He⁺ in a spherical cavity with a harmonic potential: hypervirial bounds

In atomic units, H = −½∇² − 2/r + 0.005r² acts in the 3D continuum region r < 5, with ψ = 0 at r = 5. Use moments of the density to locate E, the lowest level with ℓ = 2, and its force on the wall at r = R = 5, meaning −∂E/∂R at fixed potential. Levels are counted within that sector.

Bounds, including intermediate ones, are rounded outwards (lower ones down, upper ones up), and the e at which the search starts is rounded down. Gaps come from the printed numbers.

With r = 5x and e = 50E, u = r × (radial function) obeys −u″ + Qu = eu, where Q = 6/x² − 20/x + (25/4)x². Let ∫u² dx = 1 and w = u′(1)². For g(0) = 0, the commutator with g∂ + ∂g gives ⟨Dg⟩ = g(1)w, where Dg = ½g‴ + 2(e − Q)g′ − Q′g. So
  g = x: w = 2e + 20⟨1/x⟩ − 25⟨x²⟩
  g = x²: w = 4e⟨x⟩ − 12⟨1/x⟩ + 60 − (75/2)⟨x³⟩
  g = x³: w = 6e⟨x²⟩ − 21 + 100⟨x⟩ − 50⟨x⁴⟩
  g = x⁴: w = 8e⟨x³⟩ − 24⟨x⟩ + 140⟨x²⟩ − (125/2)⟨x⁵⟩
  g = x⁵: w = 10e⟨x⁴⟩ − 18⟨x²⟩ + 180⟨x³⟩ − 75⟨x⁶⟩
  g = x⁶: w = 12e⟨x⁵⟩ + 220⟨x⁴⟩ − (175/2)⟨x⁷⟩
  g = x⁷: w = 14e⟨x⁶⟩ + 33⟨x⁴⟩ + 260⟨x⁵⟩ − 100⟨x⁸⟩
  g = x⁸: w = 16e⟨x⁷⟩ + 84⟨x⁵⟩ + 300⟨x⁶⟩ − (225/2)⟨x⁹⟩
If Dg > 0 inside and g(1) ≤ 0, the two sides have opposite signs, so no level has that e. Dg is linear in e, so checking two energies excludes all between. The windows below are placed knowing the levels, from local-energy bounds.

The term 0.005r² is at least 0. Removing the wall at r = 5 lowers every level, to the Coulomb level n = 2 + 1 = 3, so E ≥ −2²/(2·3²) ≥ −0.2223. The search therefore starts at e = −12.

g = x − 2x² + x⁴ has g(1) = 0 and
  x·Dg = e(2x − 8x² + 8x⁴) + 44 − 120x − 24x² + 115x³ + 75x⁴ − (125/2)x⁶.
At e = −12 that is 44 − 144x + 72x² + 115x³ − 21x⁴ − (125/2)x⁶, which stays above 1.9 on 0 < x < 1, coming closest near x = 0.53.
At e = −9 that is 44 − 138x + 48x² + 115x³ + 3x⁴ − (125/2)x⁶, which stays above 0.28 on 0 < x < 1, coming closest near x = 0.54.
This excludes −12 ≤ e ≤ −9.

g = 2x + 3x² − 42x³ + 79x⁴ − 57x⁵ + 15x⁶ has g(1) = 0 and
  x·Dg = e(4x + 12x² − 252x³ + 632x⁴ − 570x⁵ + 180x⁶) + 4 + 1062x − 6096x² + 12036x³ − (20745/2)x⁴ + 5400x⁵ − (9875/2)x⁶ + 4275x⁷ − (2625/2)x⁸.
At e = −9 that is 4 + 1026x − 6204x² + 14304x³ − (32121/2)x⁴ + 10530x⁵ − (13115/2)x⁶ + 4275x⁷ − (2625/2)x⁸, which stays above 3.9 on 0 < x < 1, coming closest near x = 0.
At e = −7 that is 4 + 1034x − 6180x² + 13800x³ − (29593/2)x⁴ + 9390x⁵ − (12395/2)x⁶ + 4275x⁷ − (2625/2)x⁸, which stays above 0.35 on 0 < x < 1, coming closest near x = 0.54.
This excludes −9 ≤ e ≤ −7.

g = x − 13x² + 196x³ − 1544x⁴ + 5439x⁵ − 9725x⁶ + 9300x⁷ − 4555x⁸ + 901x⁹ has g(1) = 0 and
  x·Dg = e(2x − 52x² + 1176x³ − 12352x⁴ + 54390x⁵ − 116700x⁶ + 130200x⁷ − 72880x⁸ + 16218x⁹) + 176 − 4896x + 56656x² − 314087x³ + (1959015/2)x⁴ − 1842400x⁵ + 2131880x⁶ − 1633869x⁷ + (2314555/2)x⁸ − 930000x⁹ + (1024875/2)x¹⁰ − 112625x¹¹.
At e = 11 that is 176 − 4874x + 56084x² − 301151x³ + (1687271/2)x⁴ − 1244110x⁵ + 848180x⁶ − 201669x⁷ + (711195/2)x⁸ − 751602x⁹ + (1024875/2)x¹⁰ − 112625x¹¹, which stays above 0.44 on 0 < x < 1, coming closest near x = 0.64.
At e = 20 that is 176 − 4856x + 55616x² − 290567x³ + (1464935/2)x⁴ − 754600x⁵ − 202120x⁶ + 970131x⁷ − (600645/2)x⁸ − 605640x⁹ + (1024875/2)x¹⁰ − 112625x¹¹, which stays above 5.4 on 0 < x < 1, coming closest near x = 0.77.
This excludes 11 ≤ e ≤ 20.

Local-energy bounds show that the lowest level is the only one between e = −7 and 11, with the next Δ ≈ 42.0 higher. For each degree of g, linear programs extend chains of excluded windows inwards from those two values until the steps become small, each aimed part of the way to the known level and checked exactly. On what is left, any g with g(1) = 1 puts w between the extremes of Dg.
degree | new windows | e ≥ | e ≤ | gap/Δ | w ≥ | w ≤ | seconds
4 | 0 | −7 | 11 | 0.43 | 15 | 53 | 0.07
6 | 1 | −7 | 11 | 0.43 | 15 | 53 | 0.1
8 | 11 | −0.1 | 8.2 | 0.20 | 28 | 46 | 0.3
10 | 12 | 0.71 | 0.92 | 0.0050 | 30.30 | 30.71 | 0.4
12 | 12 | 0.827 | 0.843 | 3.8e-4 | 30.540 | 30.572 | 0.5
14 | 15 | 0.83473 | 0.83524 | 1.2e-5 | 30.5552 | 30.5563 | 0.8
The best of these give 0.016694 ≤ E ≤ 0.016705, and the force w/(2R³) = w/250 lies between 0.1222208 and 0.1222252.

The eigenfunction has e ≈ 0.835, ⟨1/x⟩ ≈ 1.8892, ⟨x⟩ ≈ 0.57677 and ⟨x²⟩ ≈ 0.35596 (uncertified), so the first relation reads w ≈ 1.670 + 37.784 − 8.899 ≈ 30.6.